Bounds on ground-state correlations in the ionic Hubbard model on the two-leg ladder with flux π at n = 1

Spin-½ electrons move on an infinite one-dimensional lattice with sites A, B, C and D in each cell. Each cell's bonds, with the far end's cell offset in brackets, are of two types:
  α: A–C, C–A(1), with t = 1; B–D, D–B(1), with t = −1
  β (rungs): A–B, C–D, with t = 1
Each site has three bonds.

  H = −Σ_bonds t T_ij + Σ_sites [(U/2) q_i² + ε q_i],

with T_ij = Σ_σ (c†_iσ c_jσ + h.c.) and q_i = n_i − 1. Here U = 10; ε = 3 on A and D; ε = −3 on B and C. There is n = 1 electron per site, and e is the ground-state energy per site. What can be proved about ⟨q(A0)⟩ and ⟨S(A0)·S(C0)⟩, with S_i the spin at i, and about other local means, in any ground state averaged over the translations and point symmetries of H? Sites are named by position, so B1 is site B of cell 1.

Bounds and proved ranges are rounded outwards (lower ends down, upper ends up), and a tiny safety margin can shift even round values. Percentages and ratios come from the printed numbers.

Averaging also over spin rotations and the particle–hole symmetry changes none of the means bounded here. The state's expectation values (moments) have the given density, and obey four more kinds of constraint. Minimizing and maximizing a mean over all symmetric moments that do so is a semidefinite program, whose dual certifies the range. Symmetries may change signs of c, so within a type a hopping on a bond of opposite t counts with a minus sign.

Positivity: ⟨O†O⟩ ≥ 0 for every O on one bond, and for all linear combinations of the following. Operators are taken from windows: those of radius 0 to 4, counted in bonds, around the sites A0 C0 hold 2, 6, 10, 14 and 18 sites. The largest supplies c_i; b_i. That of radius 1 supplies S_i; {n_i, n_i²}; c_i c_i; c†_i c_j; c_i c_j; q_i c_j; S_i c_j; c†_i c_j c_j; S_i S_j; S_i c_l. Here a pair i, j is a bond; l is two bonds from i; b_iσ = (2n_i,−σ − 1)c_iσ. Adjoints and all spin components are included. Positivity is also imposed for all O on the sites A0 B0 C0 D0. These involve 803 moments and give e ≥ −0.5981.

Energy: a ground state lies below every trial state. Uncorrelated sites, filled at random so as to minimize just the on-site terms, have energy 0. A Hartree–Fock state (local spins up to 0.43, hardly any net spin) gives e ≤ −0.4245. Matrix-product states of bond dimension 16, 40 and 100 give e ≤ −0.5471, −0.5557 and −0.5560. So the moments' energy is held below −0.5560.

Stationarity: ⟨[H, O]⟩ = 0 for every number-conserving O. A search among O of low degree gave 39 independent equations with no new moments, raising the bound to −0.5931. Of four simple examples, the three most violated without stationarity follow. We write P_ij = c†_i↑ c†_i↓ c_j↓ c_j↑ + h.c., X_ij = Σ_σ (c†_iσ c_jσ + h.c.)(n_i,−σ − ½), Y_ij = Σ_σ (c†_iσ c_jσ + h.c.)(n_i,−σ − n_j,−σ)², S_ij = ½ c†_i σ c_j + h.c. (σ being the Pauli matrices) and R_kij = c†_k↑ c†_k↓ (c_i↓ c_j↑ + c_j↓ c_i↑) + h.c.
O = Σ_σ c†_iσ c_jσ − h.c., with i = B0, j = A0, gives after merging equivalent terms
  −2⟨q(A0)⟩ + 2⟨q(B0)⟩ − 6⟨T(A0,B0)⟩ − 10⟨X(A0,B0)⟩ + 10⟨X(B0,A0)⟩ = 0.
From the best trial state's unrounded means these terms are about 0.301, 0.301, −5.112, 2.255 and 2.255, which cancel to three decimals. Without stationarity, the moments found at the lowest and highest ⟨q(A0)⟩ make it 1.35 and −1.51.
O = Σ_σ c†_iσ c_jσ − h.c., with i = C1, j = A1, gives after merging equivalent terms
  −2⟨q(A1)⟩ + 2⟨q(B1)⟩ − 6⟨T(A1,C1)⟩ − 10⟨X(A1,C1)⟩ + 10⟨X(C1,A1)⟩ − ⟨T(A1,A2)⟩ + ⟨T(C0,C1)⟩ = 0.
From the best trial state's unrounded means these terms are about 0.30096, 0.30096, −3.67038, 1.52370, 1.52370, 0.01066 and 0.01067, with sum 0.00027. Without stationarity, the moments found at the lowest and highest ⟨q(A0)⟩ make it 1.15 and −1.42.
O = Σ_σ (n_i,−σ − ½) c†_iσ c_jσ − h.c., with i = B0, j = A0, gives after merging equivalent terms
  −1 + 2⟨q(B0)²⟩ − ⟨q(A0) q(B0)⟩ + 4⟨S(A0)·S(B0)⟩ + 2⟨P(A0,B0)⟩ − 6⟨X(B0,A0)⟩ + 5⟨Y(A0,B0)⟩ + 2⟨X(B0,C0)⟩ + ⟨q(B0) T(A0,D0)⟩ − 4⟨S(B0)·S(A0,D0)⟩ − 2⟨R(B0,A0,D0)⟩ = 0.
From the best trial state's unrounded means these terms are about −1.00, 0.37, 0.09, −1.55, 0.08, −1.35, 3.78, −0.03, 0.11, −0.65 and 0.15, which cancel to two decimals. Without stationarity, the moments found at the lowest and highest ⟨q(A0)⟩ make it 0.41 and −0.29.

Stability: the state is a ground state of H − μN for some chemical potential μ, so ⟨O†[H − μN, O]⟩ ≥ 0. This is imposed for linear combinations of one-site operators from the window of radius 1. Particle–hole symmetry allows μ = 0, so they may add or remove particles. For Hermitian O it is the sum rule ⟨[O, [H, O]]⟩ ≥ 0:
  O = q(A0) gives ⟨T(A0,B0)⟩ + 2⟨T(A0,C0)⟩ ≥ 0.

The table has the proved ranges as constraints are added, and then as some are weakened again.
constraints | ⟨q(A0)⟩ | ⟨S(A0)·S(C0)⟩ | seconds
single bonds and energy | −0.718 to 0.188 | −0.743 to 0.167 | <0.1
positivity and energy | −0.251 to −0.065 | −0.397 to −0.105 | 6
+ stationarity | −0.184 to −0.124 | −0.378 to −0.114 | 6
+ stability | −0.184 to −0.124 | −0.378 to −0.114 | 6
all four, with the mean-field ceiling −0.4245 | −0.256 to −0.077 | −0.431 to 0.071 | 6
no energy ceiling | −0.276 to 0.001 | −0.436 to 0.250 | 6
no energy ceiling and no stability | −0.788 to 0.977 | −0.437 to 0.250 | 5
For ⟨q(A0)⟩, stationarity narrows the range by 68%. With no ceiling it is 4.6 times as wide, and there stability cuts 84% of the range. For ⟨S(A0)·S(C0)⟩, stationarity narrows the range by 10%. With no ceiling it is 2.6 times as wide.

With all constraints, the proved ranges are these, beside uncertified values.
mean | bonds apart | proved range | best trial state | mean field
⟨q(A0)⟩ | 0 | −0.184 to −0.124 | −0.150 | −0.113
⟨T(A0,C0)⟩ | 1 | 0.523 to 0.794 | 0.612 | 0.513
⟨T(A0,B0)⟩ | 1 | 0.488 to 1.015 | 0.852 | 0.547
⟨S(A0)·S(C0)⟩ | 1 | −0.378 to −0.114 | −0.230 | −0.206
⟨S(A0)·S(B0)⟩ | 1 | −0.510 to −0.074 | −0.387 | −0.209
⟨q(A0) q(B0)⟩ | 1 | −0.124 to −0.041 | −0.090 | −0.059
⟨q(A0) q(C0)⟩ | 1 | −0.111 to −0.042 | −0.065 | −0.052
⟨P(A0,C0)⟩ | 1 | 0.018 to 0.042 | 0.027 | 0.026
⟨P(A0,B0)⟩ | 1 | 0.018 to 0.053 | 0.040 | 0.029

The sign of the spin correlation is antiferromagnetic for ⟨S(A0)·S(C0)⟩ and ⟨S(A0)·S(B0)⟩. The ranges exclude the mean-field value of ⟨q(A0)⟩ and ⟨T(A0,C0)⟩. The energy itself is known to 6.7% of the 0.5560 gained over the uncorrelated sites: −0.5931 ≤ e ≤ −0.5560.